3 + 4 unequal charges on the sphere S² with the Yukawa repulsion exp(−2r)/r

7 classical particles lie on the unit sphere in ℝ³: 3 of kind A with charge q = 1 and 4 of kind B with charge q = 2. A pair at chord distance r has the energy qq′ times exp(−2r)/r. Enclose the lowest total energy E₀.

Bounds are rounded outwards (lower ones down, upper ones up). Unless stated otherwise, gaps come from the printed bounds.

Write exp(−2r)/r as f(t), with t = x·y = 1 − r²/2. The zonal polynomials of S² are P₁ = t, P₂ = (3t² − 1)/2, P₃ = (5t³ − 3t)/2, P₄ = (35t⁴ − 30t² + 3)/8, … By the addition theorem, Σ_ij z_i z_j P_k(t_ij) ≥ 0 for any weights z.

First take z = q. Then any h = Σ c_k P_k ≤ f with c₁, c₂, … ≥ 0 gives E₀ ≥ [121c₀ − 19h(1)]/2, as Σq = 11 and Σq² = 19. That is the Delsarte–Yudin problem for M = 121/19 ≈ 6.368 equal particles. If their low multipoles vanished, a particle's partners would have Σ t^j = M⟨t^j⟩ − 1, with the uniform average ⟨t^j⟩, that is −1, 1.1228, −1, 0.2737, … The best h of degree m touches f at the nodes t of their Gauss or Radau rule, with weights w, and proves 9.5 Σ w f. The table uses the unrounded t and w.
m | t (w) | f(t) | lower bound
1 | −0.186 (5.37) | 0.02982 | 1.520
2 | −1 (1.12), 0.028 (4.25) | 0.009158, 0.04413 | 1.878
3 | −0.902 (1.36), 0.057 (4) | 0.01037, 0.04675 | 1.912

A single h touches f at the same t for all pairs, whatever their charges. Instead give pairs of the kinds a and b their own h_ab = c_ab + Σ G_k[a, b] P_k ≤ f. If the matrices G_k are positive semidefinite, each multipole term T_k = ½ Σ_ij q_i q_j G_k[a_i, a_j] P_k(t_ij) is nonnegative, and E is a constant plus Σ_pairs qq′(f − h_ab) + Σ T_k. A certificate of degree 3, checked in interval arithmetic, is
h_AA = 0.08706 + 0.1523 P₁ + 0.1072 P₂ + 0.0411 P₃
h_AB = 0.07528 + 0.117 P₁ + 0.0689 P₂ + 0.0194 P₃
h_BB = 0.06381 + 0.0899 P₁ + 0.0443 P₂ + 0.0092 P₃
The G_k pass an exact positivity test, with determinants 2.8×10⁻⁶, 1.8×10⁻⁶, 1.8×10⁻⁶. The constant is qq′c_ab for each pair, less ½q² Σ_k G_k[a, a] for each particle:
E₀ ≥ 3 × 0.08706 + 24 × 0.07528 + 24 × 0.06381 − 1.5 × 0.3006 − 8 × 0.1434 = 2.00124.

Semidefinite programs give the best certificates. The middle columns are the dual optimum's nearest shell with at least 0.05 partners, as t (partners), and are uncertified.
degree | A around A | A around B | B around B | lower bound | seconds
1 | −0.047 (2) | −0.142 (3) | −0.244 (3) | 1.536 | 0.09
2 | 0.246 (2) | 0.099 (2.09) | −0.07 (2.63) | 1.923 | 0.1
3 | 0.393 (0.92) | 0.171 (2.18) | −0.072 (2.35) | 2.0026 | 0.2
4 | 0.393 (0.92) | 0.171 (2.18) | −0.072 (2.35) | 2.0026 | 0.2
7 | 0.396 (0.74) | 0.172 (2.29) | −0.07 (2.23) | 2.0033 | 0.3
14 | 0.396 (0.74) | 0.172 (2.29) | −0.07 (2.23) | 2.0033 | 0.6

The best of 800 numerical descents (point group C2v) has its nearest pairs in these ranges (up to four in a row).
pairs | t (partners) | energy of all such pairs
A around A | 0.45 (1.33), −0.6 (0.67) | 0.2498
A around B | 0.28 (0.5), 0.11 to 0.05 (1.5), −0.73 (0.5), −0.94 (0.5) | 0.9653
B around B | 0.08 (0.5), −0.08 (2), −0.98 (0.5) | 0.8096
So 2.0033 ≤ E₀ ≤ 2.0247. Relative to the upper bound, the gap is 5.6% with a single h of degree 3, and with matrices 24% at degree 1, 5.0% at 2, 1.1% at 3, 1.1% at 4, 1.1% at 7 and 1.1% at 14.

From unrounded values, the last gap comes from f − h on AB pairs (42%), T₂ (18%), f − h on BB pairs (12%), f − h on AA pairs (12%) and other terms, each no larger (16% in all). In the degree-14 certificate, the top eigenvectors of G₁, G₂, …, times the charges, weight a B 1.53, 1.28, 0.94 times as much as an A, against the charge ratio 2.